The ground-state spin of spins 1 on a ring of 15

All 15 sites have spin s = 1. H = Σ J Sᵢ·Sⱼ over 15 bonds:
J = 1 on 1–2, 1–15, 2–3, 3–4, 4–5, 5–6, 6–7, 7–8, 8–9, 9–10, 10–11, 11–12, 12–13, 13–14, 14–15
Without diagonalizing, which total spin from 0 to 15 has the least energy E(S)? M is the total Sᶻ.

Bounds are rounded outwards (lower ones down, upper ones up). Differences and the percentage come from the printed bounds.

Lieb–Mattis fails on the loop 1–2–3–4–5–6–7–8–9–10–11–12–13–14–15–1, with its 15 antiferromagnetic bonds. A best collinear state turns 2, 4, 6, 8, 10, 12, 14 down and frustrates 1–15, for an energy −15 + 2×1 = −13 and |M| = 1. A matrix-product state certifies E(0) ≤ −20.99. Any sector with a lower bound above that is out.

Split H − 2M into solvable pieces and their symmetry images, whose minima add up to a lower bound. S(A) sums the spins on the sites A, and a ⊗ b → c gives the sizes of two spins and of their sum. M′ is a piece's own M:
  S₁·S₂ − M′ is least at 1 ⊗ 1 → 0: −2 − 1×0 = −2 [15 images]
The pieces' fields total 2×1 = 2 on every site. The sum is −15×2 = −30, so at M = S, E(S) ≥ −30 + 2S. That reaches −20.99 at S ≈ 4.51, and excludes S ≥ 5.

A moment bound minimizes ⟨H⟩ requiring only ⟨O†O⟩ ≥ 0 for spin polynomials O of a given degree (at degree 3, scalars and vectors on connected sites), and that S² acts as S(S+1) in the moments used. Optimality adds two facts about a sector's lowest state: ⟨[H, Sᵢ·Sⱼ×Sₖ]⟩ = 0, and ⟨[O, [H, O]]⟩ ≥ 0 for O = Σ c Sᵢ·Sⱼ. Certified bounds on E(S) (costs are for S = 0), with a dash where one wasn't run:
S | multiplets | degree 1 (7 moments, <0.1 s) ≥ | degree 2 (231, 0.2 s) ≥ | + optimality (231, 0.4 s) ≥ | + degree 3 (347, 0.6 s) ≥ | trial ≤
0 | 83,097 | −29.345 | −21.220 | −21.166 | −21.060 | −20.990
1 | 227,475 | −29.081 | −20.946 | −20.878 | −20.755 | −20.375
2 | 315,420 | −28.554 | −20.359 | – | – | –
3 | 334,425 | −27.762 | −19.426 | – | – | –
4 | 295,659 | −26.707 | −18.145 | – | – | –
The spins not listed are already excluded.

Degree 1 removes none; degree 2 removes S = 1 to 4. E(0) is enclosed to 0.07 (0.33% of 20.99). So the ground state has S = 0, and not the collinear 1. The lowest level of another spin lies between −20.755 + 20.99 = 0.235 and −20.375 + 21.06 = 0.685 higher.

Uncertified, symmetrized ⟨Sᵢ·Sⱼ⟩ at S = 0 in the last relaxation (trial state in brackets), for one bond of each symmetry class: −1.40 (−1.40) on 1–2.